Temple and Lehmann bounds for a donor with a Gaussian central cell in the d wave

In the continuum in three dimensions, H = −½∇² + V(r) in atomic units, with V(r) = −1/r − 0.5e^(−r²). Bound the lowest level E with ℓ = 2, using N-term polynomials in r times r³ e^(−0.35r) or in r² times r³ e^(−0.015r²) as reduced radial functions. Errors are relative to the binding energy.

Bounds are rounded outwards (lower ones down, upper ones up), and Temple's parameter ρ is rounded down. Errors and the gap come from the printed numbers.

Temple's bound, E ≥ ⟨H⟩ − σ²/(ρ − ⟨H⟩) with σ² = ⟨H²⟩ − ⟨H⟩², follows from (H − E)(H − ρ) ≥ 0. It needs a ρ above ⟨H⟩ and no higher than the rest of this sector's spectrum. Interval arithmetic shows V + 3/r² ≥ −0.02841 + 0.00419209945/sinh²(0.077r) − 0.0909022422 sech²(0.077r). That Pöschl–Teller potential, a constant plus ½[α²s(s − 1)/sinh²(αr) − α²b(b + 1) sech²(αr)] with α = 0.077, s = 1.79 and b = 5.06, adds ½[−α²(b − s − 2n)²] to that constant for n nodes. It therefore has its second level at −0.02841 + ½[−(0.077·1.27)²] ≈ −0.03319, so take ρ = −0.034. For reference, node counting gives −0.055577675 < E < −0.055577674. The tables give the N-term Ritz upper bound, that state's variance and Temple bound, and Lehmann's lower bound. Brackets give errors from the middle of the node count's interval.

For u = r³ e^(−0.35r), Hu/u = 0.05/r − 0.06125 − 0.5e^(−r²). ⟨1/r⟩ = 7/60 ≈ 0.116666667 and ⟨e^(−r²)⟩ ≈ 0.0000568578359, so ⟨H⟩ ≈ −0.0554450956. The square is 0.0025/r² − 0.006125/r + 0.0037515625 − 0.05e^(−r²)/r + 0.06125e^(−r²) + 0.25e^(−2r²), so ⟨H²⟩ ≈ 0.00004083333 − 0.00071458333 + 0.00375156250 − 0.00000189088 + 0.00000348254 + 0.00000176861 ≈ 0.0030811728 and σ² ≈ 7.0142×10⁻⁶. Temple subtracts (7.0142×10⁻⁶)/0.021445 ≈ 0.0003271.
With u normalized and ru added, the matrices of 1, H and H² are S ≈ [[1, 10], [10, 114.286]], H ≈ [[−0.0554451, −0.562547], [−0.562547, −6.00008]] and G ≈ [[0.00308117, 0.0313257], [0.0313257, 0.333396]]. From the unrounded entries, Ritz's equation is λ² + 0.076001097λ + 0.0011351415 ≈ 0. Lehmann's bound, the best Temple bound in the span, is the root below ρ of det(G − ρH − λ(H − ρS)), here λ² + 0.030123136λ − 0.0014196827 ≈ 0.
N | Ritz | its σ² | its Temple bound | Lehmann
1 | −0.055445 (0.24%) | 7.01×10⁻⁶ | −0.05578 (0.36%) | −0.05578 (0.36%)
2 | −0.0555761 (0.0028%) | 1.47×10⁻⁶ | −0.055645 (0.12%) | −0.055640 (0.11%)
3 | −0.05557706 (0.0011%) | 1.23×10⁻⁶ | −0.055635 (0.10%) | −0.055629 (0.092%)
4 | −0.05557712 (0.0010%) | 1.164×10⁻⁶ | −0.055632 (0.098%) | −0.055625 (0.085%)
6 | −0.05557728 (0.00071%) | 9.15×10⁻⁷ | −0.055620 (0.076%) | −0.055611 (0.060%)
8 | −0.05557743 (0.00044%) | 6.09×10⁻⁷ | −0.055606 (0.051%) | −0.055597 (0.035%)
At N = 8 (2.6 s), the Ritz state's innermost 1% of probability carries 98% of σ², and its outermost 1% carries under 1%. The node count's ρ = −0.0313 would take Lehmann's bound to −0.055591 (0.024%).

For u = r³ e^(−0.015r²), Hu/u = −1/r + 0.105 − 0.00045r² − 0.5e^(−r²). ⟨1/r⟩ = 8√3/(75√π) ≈ 0.104235, ⟨r²⟩ = 350/3 ≈ 116.667 and ⟨e^(−r²)⟩ = 27√309/112550881 ≈ 4.21691×10⁻⁶, so ⟨H⟩ ≈ −0.0517373. The square is 1/r² − 0.21/r + 0.011025 + 0.0009r − 0.0000945r² + 0.0000002025r⁴ + e^(−r²)/r − 0.105e^(−r²) + 0.00045r²e^(−r²) + 0.25e^(−2r²), so ⟨H²⟩ ≈ 0.012000000 − 0.021889393 + 0.011025000 + 0.009381168 − 0.011025000 + 0.003543750 + 0.000002576 − 0.000000443 + 0.000000006 + 0.000000098 ≈ 0.00303776 and σ² ≈ 0.0003610. Temple subtracts 0.0003610/0.01774 ≈ 0.02035.
Adding r²u gives S ≈ [[1, 116.667], [116.667, 17500]], H ≈ [[−0.0517373, −6.04853], [−6.04853, −762.719]] and G ≈ [[0.00303776, 0.343326], [0.343326, 42.9472]]. From the unrounded entries, Ritz's equation is λ² + 0.0660341λ + 0.000739637 ≈ 0. Lehmann's is λ² + 0.0419265λ − 0.00206132 ≈ 0.
N | Ritz | its σ² | its Temple bound | Lehmann
1 | −0.0517 (7.0%) | 0.000361 | −0.0721 (30%) | −0.0721 (30%)
2 | −0.0517 (7.0%) | 0.000359 | −0.0720 (30%) | −0.0710 (28%)
3 | −0.0544 (2.1%) | 0.000218 | −0.0651 (17%) | −0.0618 (11%)
4 | −0.0545 (1.9%) | 0.000216 | −0.0651 (17%) | −0.0617 (11%)
6 | −0.05512 (0.82%) | 0.000152 | −0.0624 (12%) | −0.0594 (6.9%)
8 | −0.05534 (0.43%) | 0.000114 | −0.0607 (9.2%) | −0.0583 (4.9%)
At N = 8 (0.1 s), the Ritz state's innermost 1% of probability carries 69% of σ², and its outermost 1% carries 3%.

With ρ = −0.034, the tables give at best −0.055597 ≤ E ≤ −0.05557743, a gap of 0.035%.